BC₂¹⁶⁺ as a symmetric line, lowest π state: a lower bound from the local energy, built term by term

An electron moves around these fixed nuclei, with positions (x, y, z) in bohr:
  1: charge 5 at (0, 0, 0)
  2: charge 6 at (0, 0, 0.7)
  3: charge 6 at (0, 0, −0.7)
E is the lowest level that is odd in x. In atomic units, without the constant repulsion between the nuclei, H = −∇²/2 + V, where V is the sum over the nuclei of −(charge)/(distance from the nucleus). The lowest such state is χ = x times a positive function, as it has no nodes beyond those that its symmetry forces. Since ∇²χ = 0, ∇²(χf) = χΔf, where Δf = ∇²f + 2∇χ·∇f/χ.
A variational calculation with many Gaussians gives E ≈ −16.796 (computed). The task is to prove a lower bound without a basis set.

Terms that are alike share a coefficient, and are written as sums:
  Σ is over all the nuclei
  Σ_A is over nucleus 1
  Σ_B is over nuclei 2 and 3
  Σ_K is over the pairs (1, 2) and (1, 3), 0.70 apart
  Σ_L is over the pair (2, 3), 1.4 apart
  Σ_T is over the triple (1, 2, 3)
Inside a sum, a, b and d are the electron's distances from the first, second and third nucleus. So |∇a| = 1 and Δa = 4/a, and c = ∇a·∇b is the cosine of the angle between the directions to the two nuclei. Also r² = x² + y² + z².

The local energy of φ = χ exp(−S) is
  W = Hφ/φ = V + ΔS/2 − |∇S|²/2.
For any state ψ of this symmetry, integration by parts gives ⟨ψ|H − W|ψ⟩ = ∫|∇ψ − ψ∇φ/φ|²/2 ≥ 0, so E ≥ inf W (Barta's inequality). Here S must be finite inside the region. It may have cusps, but no kink across a surface, which would add a delta function to W. W is concave in the coefficients of S, so optimizing them is a convex problem with one constraint for each configuration, and only a few constraints are active. Adding a multiple of f to S changes W at the rate Δf/2 − ∇S·∇f. It can raise the best bound by at most its coefficient times the sum of these rates, weighted by the active constraints' Lagrange multipliers. Limits are for ε → 0⁺. Where W diverges, the constraint is that its leading coefficient is not negative, and the rates are those of that coefficient. The rates use the printed coefficients. Multipliers and optimized values are only computed. The multipliers add up to 1, apart from those where W diverges, and negligible ones are left out. “Proved” means that W ≥ the bound was verified for all configurations by interval arithmetic on boxes, with 1/r as a coordinate far away, and with each pole bounded through its coefficient. Proved bounds are rounded down, and the gaps and their percentages come from the bounds and E as printed.

Start with S = α Σ_A(a) + β Σ_B(a), a product of orbitals on all the nuclei. W's poles at the nuclei must not be negative, so α ≥ 5/2 and β ≥ 3. But far away all the ∇a are parallel, so |∇S|² tends to at least 289/4, and the best bound is only −289/8. S needs each cusp only near its own nucleus.

Each new term comes from a scan of simple ones, with additive constants sized from the variational calculation. Every candidate in turn is added, with all the coefficients roughly optimized, and one is picked by how close its bound comes to the computed E, with a penalty for a long formula. The other candidates shown are sampled afterwards, favouring those that gain, but leaving out any that beat it or nearly tie. Pairs of the candidates shown are tried too, though some may be skipped. A pair is kept only if it looks clearly better than those tried that include the term picked and have no tiny coefficient. The search also tries dropping a term that it added earlier, or changing any additive constant in it. These tries are reported only when they are adopted.

Round 1. About 140 candidates are tried for a term γf, including these:
  f = Σ_K(1/(a + b)), Δf = Σ_K(−4/(a(a + b)²) − 4/(b(a + b)²) + 4(1 + c)/(a + b)³).
  f = ln(1.5 Σ_A(exp(−2.5a)) + Σ_B(exp(−2.5a))).
  f = Σ_L((a − b)²), Δf = Σ_L(20 − 8a/b − 8b/a − 4c).
  f = Σ_L(ab/(a + b)), Δf = Σ_L(4a/(b(a + b)) + 4b/(a(a + b)) + 2c/(a + b) − 2a(3 + c)/(a + b)² − 2b(3 + c)/(a + b)² + 4ab(1 + c)/(a + b)³).
  f = ln(1 + r²), Δf = 10/(1 + r²) − 4r²/(1 + r²)².
  f = ln(Σ(exp(−4a))), for which, with m for the sum, ∇m = Σ((−4 exp(−4a))∇a), Δm = Σ((16 − 16/a) exp(−4a)) and Δf = Δm/m − |∇m|²/m².
With all the coefficients optimized again:
  f | best γ | bound
  Σ_K(1/(a + b)) | −1.4 | −21.68
  ln(1.5 Σ_A(exp(−2.5a)) + Σ_B(exp(−2.5a))) | −1.2 | −16.99
  Σ_L((a − b)²) | −0.61 | −17.57
  Σ_L(ab/(a + b)) | 5.8 | −18.54
  ln(1 + r²) | no gain (meaning under about 1% of what is left to gain)
  ln(Σ(exp(−4a))) | −0.58 | −17.26
Keep ln(1.5 Σ_A(exp(−2.5a)) + Σ_B(exp(−2.5a))), so that S = α Σ_A(a) + β Σ_B(a) + γ ln(1.5 Σ_A(exp(−2.5a)) + Σ_B(exp(−2.5a))).
With γ = −1.18, β = 1.05 and α = 0.11, E ≥ −16.99 is proved, which leaves a gap of 0.19 to the computed E.
At the optimum, the active constraints are:
  (1) (0.47, 0, 0.25), 0.53 from nucleus 1: multiplier 0.89
  (2) (0, 0, 1.1), 0.40 from nucleus 2: multiplier 0.11
  (3) (ε, 0, 0), on nucleus 1: εW → 2α − 4.06γ − 5 (to three digits), multiplier 0.12

Round 2. About 120 candidates are tried for a term δf, including these:
  f = Σ_B(ln(0.5 + a)), Δf = Σ_B(4/(a(0.5 + a)) − 1/(0.5 + a)²).
  f = Σ_B(1/(0.3 + a²)), Δf = Σ_B(8a²/(0.3 + a²)³ − 10/(0.3 + a²)²).
  f = Σ_T(ln(a² + b² + d²)).
  f = Σ_L(1/(1 + ab)), Δf = Σ_L(−4a/(b(1 + ab)²) − 4b/(a(1 + ab)²) − 2c/(1 + ab)² + 2a²/(1 + ab)³ + 2b²/(1 + ab)³ + 4abc/(1 + ab)³).
  f = ln(0.7 Σ_A(exp(−6a)) + Σ_B(exp(−6a))).
With all the coefficients optimized again:
  f | rates at (1), (2), (3) | weighted sum | best δ | bound
  Σ_B(ln(0.5 + a)) | −0.0082, −2.6, 0 | −0.29 | −0.29 | −16.913
  Σ_B(1/(0.3 + a²)) | 1.6, 3.8, 0 | 1.8 | 0.048 | −16.904
  Σ_T(ln(a² + b² + d²)) | 0.42, −5.2, 0 | −0.20 | no gain
  Σ_L(1/(1 + ab)) | 0.075, 1.3, 0 | 0.21 | 0.38 | −16.917
  ln(0.7 Σ_A(exp(−6a)) + Σ_B(exp(−6a))) | 3.5, 1.2, −12 | 1.8 | 0.025 | −16.959
Some of their pairs, including the one that looked best, as δf + ηg:
  f | g | best δ, η | bound
  Σ_B(1/(0.3 + a²)) | ln(0.7 Σ_A(exp(−6a)) + Σ_B(exp(−6a))) | 0.052, 0.018 | −16.880
  Σ_B(ln(0.5 + a)) | ln(0.7 Σ_A(exp(−6a)) + Σ_B(exp(−6a))) | −0.35, 0.030 | −16.862
  Σ_L(1/(1 + ab)) | ln(0.7 Σ_A(exp(−6a)) + Σ_B(exp(−6a))) | 0.45, 0.030 | −16.883
  Σ_B(1/(0.3 + a²)) | Σ_L(1/(1 + ab)) | 0.029, 0.24 | −16.891
Keep Σ_B(ln(0.5 + a)) and ln(0.7 Σ_A(exp(−6a)) + Σ_B(exp(−6a))), so that S = α Σ_A(a) + β Σ_B(a) + γ ln(1.5 Σ_A(exp(−2.5a)) + Σ_B(exp(−2.5a))) + δ Σ_B(ln(0.5 + a)) + η ln(0.7 Σ_A(exp(−6a)) + Σ_B(exp(−6a))).
With η = 0.03, δ = −0.35, γ = −1.38, β = 1.279 and α = −0.126, E ≥ −16.863 is proved, which leaves a gap of 0.067.
At the optimum, the active constraints are:
  (1) (0.43, 0, 0.41), 0.52 from nucleus 2: multiplier 0.76
  (2) (0, 0, 1.6), 0.90 from nucleus 2: multiplier 0.13
  (3) (0.33, 0, 0), 0.33 from nucleus 1: multiplier 0.11
  (4) (ε, 0, 0), on nucleus 1: εW → 2α − 4.06γ − 11.5η − 5 (to three digits), multiplier 0.088

Round 3. About 100 candidates are tried for a term ζf, including these:
  f = Σ_K(ln(0.1 + ab)), Δf = Σ_K(4a/(b(0.1 + ab)) + 4b/(a(0.1 + ab)) + 2c/(0.1 + ab) − a²/(0.1 + ab)² − b²/(0.1 + ab)² − 2abc/(0.1 + ab)²).
  f = 1/(0.3 + r²), Δf = 8r²/(0.3 + r²)³ − 10/(0.3 + r²)².
  f = Σ_T(1/(a + b + d)).
  f = Σ_L(1/(a + b)), Δf = Σ_L(−4/(a(a + b)²) − 4/(b(a + b)²) + 4(1 + c)/(a + b)³).
  f = z²/√(0.3 + r²), Δf = −9z²/((0.3 + r²)√(0.3 + r²)) + 3r²z²/((0.3 + r²)²√(0.3 + r²)) + 2/√(0.3 + r²).
  f = Σ_L(1/(0.3 + ab)), Δf = Σ_L(−4a/(b(0.3 + ab)²) − 4b/(a(0.3 + ab)²) − 2c/(0.3 + ab)² + 2a²/(0.3 + ab)³ + 2b²/(0.3 + ab)³ + 4abc/(0.3 + ab)³).
  f = 1/(0.1 + r²), Δf = 8r²/(0.1 + r²)³ − 10/(0.1 + r²)².
With all the coefficients optimized again:
  f | rates at (1), (2), (3), (4) | weighted sum | best ζ | bound
  Σ_K(ln(0.1 + ab)) | −0.83, −11, 8.7, 28 | 1.4 | no gain
  1/(0.3 + r²) | 2.5, 1.9, −10, 0 | 1.0 | no gain
  Σ_T(1/(a + b + d)) | 0.188, 0.587, −0.873, −1.02 | 0.033 | 0.044 | −16.861
  Σ_L(1/(a + b)) | −0.027, 0.86, −0.75, 0 | 0.0088 | no gain
  z²/√(0.3 + r²) | −0.42, −6.6, 1.6, 0 | −1.0 | −0.022 | −16.843
  Σ_L(1/(0.3 + ab)) | 0.22, 2.6, −0.78, 0 | 0.42 | 0.0061 | −16.859
  1/(0.1 + r²) | 9.8, 2.2, −15, 0 | 6.1 | 0.00045 | −16.860
Keep z²/√(0.3 + r²), so that S = α Σ_A(a) + β Σ_B(a) + γ ln(1.5 Σ_A(exp(−2.5a)) + Σ_B(exp(−2.5a))) + δ Σ_B(ln(0.5 + a)) + η ln(0.7 Σ_A(exp(−6a)) + Σ_B(exp(−6a))) + ζz²/√(0.3 + r²).
With ζ = −0.022, η = 0.025, δ = −0.38, γ = −1.341, β = 1.313 and α = −0.077, E ≥ −16.844 is proved, which leaves a gap of 0.048.
At the optimum, the active constraints are:
  (1) (0.45, 0, 0.4), 0.54 from nucleus 2: multiplier 0.68
  (2) (0.9, 0, 0.5), 0.92 from nucleus 2: multiplier 0.17
  (3) (0.38, 0, 0), 0.38 from nucleus 1: multiplier 0.15
  (4) (ε, 0, 0), on nucleus 1: εW → 2α − 4.06γ − 11.5η − 5 (to three digits), multiplier 0.14
  (5) (ε, 0, 0.7), on nucleus 2: εW → 2β − 3.87γ + 4δ − 11.9η − 6 (to three digits), multiplier 0.076

Round 4. About 80 candidates are tried for a term κf, including these:
  f = ln(Σ(1/(0.3 + a))), for which, with m for the sum, ∇m = Σ((−1/(0.3 + a)²)∇a), Δm = Σ(2/(0.3 + a)³ − 4/(a(0.3 + a)²)) and Δf = Δm/m − |∇m|²/m².
  f = Σ_K(a/(0.5 + b)), Δf = Σ_K(4/(a(0.5 + b)) − 4a/(b(0.5 + b)²) − 2c/(0.5 + b)² + 2a/(0.5 + b)³).
  f = Σ_L((a − b)²).
  f = Σ_T(abd/(a + b + d)²).
  f = Σ_A(1/(0.3 + a²)), Δf = Σ_A(8a²/(0.3 + a²)³ − 10/(0.3 + a²)²).
  f = ln(0.2 Σ_A(exp(−2.5a)) + Σ_B(exp(−2.5a))).
One more from the sample is left out, because its weighted sum of rates is unreliable.
With all the coefficients optimized again:
  f | rates at (1), (2), (3), (4), (5) | weighted sum | best κ | bound
  ln(Σ(1/(0.3 + a))) | 0.30, 2.0, −0.51, −4.2, −4.5 | −0.46 | −0.063 | −16.837
  Σ_K(a/(0.5 + b)) | −0.58, −1.7, 2.1, 3.3, −5.6 | −0.33 | −0.069 | −16.825
  Σ_L((a − b)²) | −0.21, 0.55, 3.1, 0, −5.6 | −0.0099 | no gain
  Σ_T(abd/(a + b + d)²) | −0.016, −0.30, 0.050, 0.50, 0.44 | 0.049 | 0.057 | −16.841
  Σ_A(1/(0.3 + a²)) | 2.8, 4.1, −5.1, 0, 0 | 1.8 | 0.0041 | −16.840
  ln(0.2 Σ_A(exp(−2.5a)) + Σ_B(exp(−2.5a))) | −0.98, 5.8, −0.51, −1.8, −4.7 | −0.37 | −0.0040 | −16.842
Keep Σ_K(a/(0.5 + b)), so that S = α Σ_A(a) + β Σ_B(a) + γ ln(1.5 Σ_A(exp(−2.5a)) + Σ_B(exp(−2.5a))) + δ Σ_B(ln(0.5 + a)) + η ln(0.7 Σ_A(exp(−6a)) + Σ_B(exp(−6a))) + ζz²/√(0.3 + r²) + κ Σ_K(a/(0.5 + b)).
With κ = −0.07, ζ = −0.07, η = 0.02, δ = −0.33, γ = −1.214, β = 1.258 and α = 0.2697, E ≥ −16.827 is proved, which leaves a gap of 0.031.

So far, S = 0.2697 Σ_A(a) + 1.258 Σ_B(a) − 1.214 ln(1.5 Σ_A(exp(−2.5a)) + Σ_B(exp(−2.5a))) − 0.33 Σ_B(ln(0.5 + a)) + 0.02 ln(0.7 Σ_A(exp(−6a)) + Σ_B(exp(−6a))) − 0.07z²/√(0.3 + r²) − 0.07 Σ_K(a/(0.5 + b))
gives E ≥ −16.827. The gap is 0.18% of the binding energy, −E.

The search went further. Those steps are left out, as each gained little or was not proved, but they did lead to a better bound. The best one proved is E ≥ −16.824, which leaves a gap of 0.028, and comes from
  S = 0.173 Σ_A(a) + 1.274 Σ_B(a) − 1.262 ln(1.5 Σ_A(exp(−2.5a)) + Σ_B(exp(−2.5a))) − 0.353 Σ_B(ln(0.5 + a)) + 0.021 ln(0.7 Σ_A(exp(−6a)) + Σ_B(exp(−6a))) − 0.05z²/√(0.3 + r²) − 0.05 Σ_K(a/(0.5 + b)) + 0.004 ln(2 Σ_A(exp(−6a)) + Σ_B(exp(−6a))).